The scattering parameter of the tail 1/r⁵ − 1/r¹⁰ outside a hard core in two dimensions, |m| = 1, bounded by its Born series

In the continuum in two dimensions, H = −∇² + g v(r) (ħ = 1, mass ½), with v(r) = 1/r⁵ − 1/r¹⁰ outside a hard core at r = 1, where the wavefunction vanishes. At zero energy and |m| = 1 the radial function R approaches r − a/r. How tightly do N Born terms confine a at g = 800 and g = −27, and what changes with v divided by r²?

Bounds are rounded outwards (lower ones down, upper ones up), as is the limit on the eigenvalues x, but coefficients in formulas go to the nearest. Percentages, except shares of μ, come from the printed numbers.

Expand r R = Σ(−g)ⁿfₙ from the free solution f₀ = r² − 1. Later orders are bounded and solve −fₙ₊₁″ + fₙ₊₁′/r = v fₙ with fₙ₊₁(1) = 0. Then a = 1 + m₀g − m₁g² + m₂g³ − …, with mₙ = fₙ₊₁(∞).

v f₀ = 1/r³ − 1/r⁵ − 1/r⁸ + 1/r¹⁰
f₁ = 31/120 − 1/(3r) + 1/(15r³) + 1/(48r⁶) − 1/(80r⁸)
m₀ = 31/120 ≈ 0.2583333
v f₁ = 31/(120r⁵) − 1/(3r⁶) + 1/(15r⁸) − 31/(120r¹⁰) + 17/(48r¹¹) − 19/(240r¹³) − 1/(48r¹⁶) + 1/(80r¹⁸)
f₂ = 386359/86486400 − 31/(1800r³) + 1/(72r⁴) − 1/(720r⁶) + 31/(9600r⁸) − 17/(4752r⁹) + 19/(34320r¹¹) + 1/(10752r¹⁴) − 1/(23040r¹⁶)
m₁ = 386359/86486400 ≈ 0.004467280
m₂ ≈ 0.0001358815, m₃ ≈ 4.407927×10⁻⁶, m₄ ≈ 1.448263×10⁻⁷, m₅ ≈ 4.772244×10⁻⁹, m₆ ≈ 1.573623×10⁻¹⁰

These are moments of a positive measure μ on the eigenvalues x of the Birman–Schwinger kernel K = √v (−∇²)⁻¹ √v, and a − 1 = ∫ g dμ/(1 + gx). Here Tr K = 13/240 ≈ 0.054167 and Tr K² = 2423/2059200 ≈ 0.0011767, which exceeds each x², so 0 < x < 1/29. For g > −29, Jensen's inequality for dμ shows that 1 + (31g/120)/(1 + 0.0172927g) is below a for repulsion and above it for attraction. For x dμ it gives a ≤ 1 + 31g/120 − 0.00446728g²/(1 + 0.0304170g). For (1 − 29x)dμ, whose mean is (m₁ − 29m₂)/(m₀ − 29m₁) ≈ 0.00408999, it gives a ≥ 1 + 0.146113g/(1 + 0.00408999g) + 0.112221g/(1 + g/29). With m₀m₂ − m₁² ≈ 0.000015146, m₀m₃ − m₁m₂ ≈ 5.3169×10⁻⁷ and m₁m₃ − m₂² ≈ 1.2277×10⁻⁹, the two-point Gauss rule sharpens the first formula to 1 + (31g/120 + 0.00460133g²)/(1 + 0.0351043g + 0.0000810553g²). Decimals are shown rounded, while these formulas, the Born sums and the bounds use unrounded ones. The tables use such rules for N moments, fixing nodes at the ends of the range as needed (Radau, Lobatto), and gaps are relative to a − 1 as found by direct integration.

At g = 800 the series diverges, its radius being below m₀/m₁ ≈ 57.83:
N | Born sum | lower | upper | gap
1 | 207.7 | 8.2 | 208 | 344%
2 | −2651 | 14.9 | 107.7 | 160%
3 | 66920 | 31.5 | 94.9 | 109%
4 | −1739000 | 39.9 | 83.1 | 74%
5 | 4.572×10⁷ | 42.4 | 67.5 | 43%
6 | −1.205×10⁹ | 54.7 | 66.6 | 20%
7 | 3.180×10¹⁰ | 55.1 | 60.6 | 9.5%
Direct integration (uncertified) gives 59.1, so the upper bound has 56% of the slack at N = 4.

At g = −27 the sector has no bound state, since 27 < 29:
N | Born sum | lower | upper | gap
1 | −5.975 | −100.2 | −5.9 | 276%
2 | −9.232 | −53.2 | −12.0 | 120%
3 | −11.91 | −47.4 | −24.1 | 68%
4 | −14.25 | −44.4 | −31.5 | 38%
5 | −16.33 | −40.1 | −33.08 | 21%
6 | −18.18 | −34.5 | −33.2020 | 3.8%
7 | −19.82 | −33.295 | −33.20888 | 0.25%
Direct integration (uncertified) gives −33.20914, so the four-term sum misses by 55% and the Gauss rule by 5.0%.

With v divided by r²:
v f₀ = 1/r⁵ − 1/r⁷ − 1/r¹⁰ + 1/r¹²
f₁ = 19/560 − 1/(15r³) + 1/(35r⁵) + 1/(80r⁸) − 1/(120r¹⁰)
m₀ = 19/560 ≈ 0.03392857
m₁ = 577867/1715313600, m₂ ≈ 4.277101×10⁻⁶, m₃ ≈ 5.606948×10⁻⁸
Now Tr K = 17/840 ≈ 0.020238 and Tr K² = 1627/8796480 ≈ 0.00018496, so 0 < x < 1/73. For g > −73, 1 + 0.0115659g/(1 + 0.00264130g) + 0.0223627g/(1 + g/73) ≤ a ≤ 1 + 19g/560 − 0.000336887g²/(1 + 0.0126959g). At g = 800 that is 5.46 ≤ a ≤ 8.82, around the integrated 6.70, a gap of 59% instead of 109%. The Gauss rule 1 + (19g/560 + 0.000158214g²)/(1 + 0.0145925g + 0.0000188309g²) gives a ≥ 6.19. Numerically, the largest x is 1/75.72 instead of 1/30.32, and its share of μ 72% instead of 47%.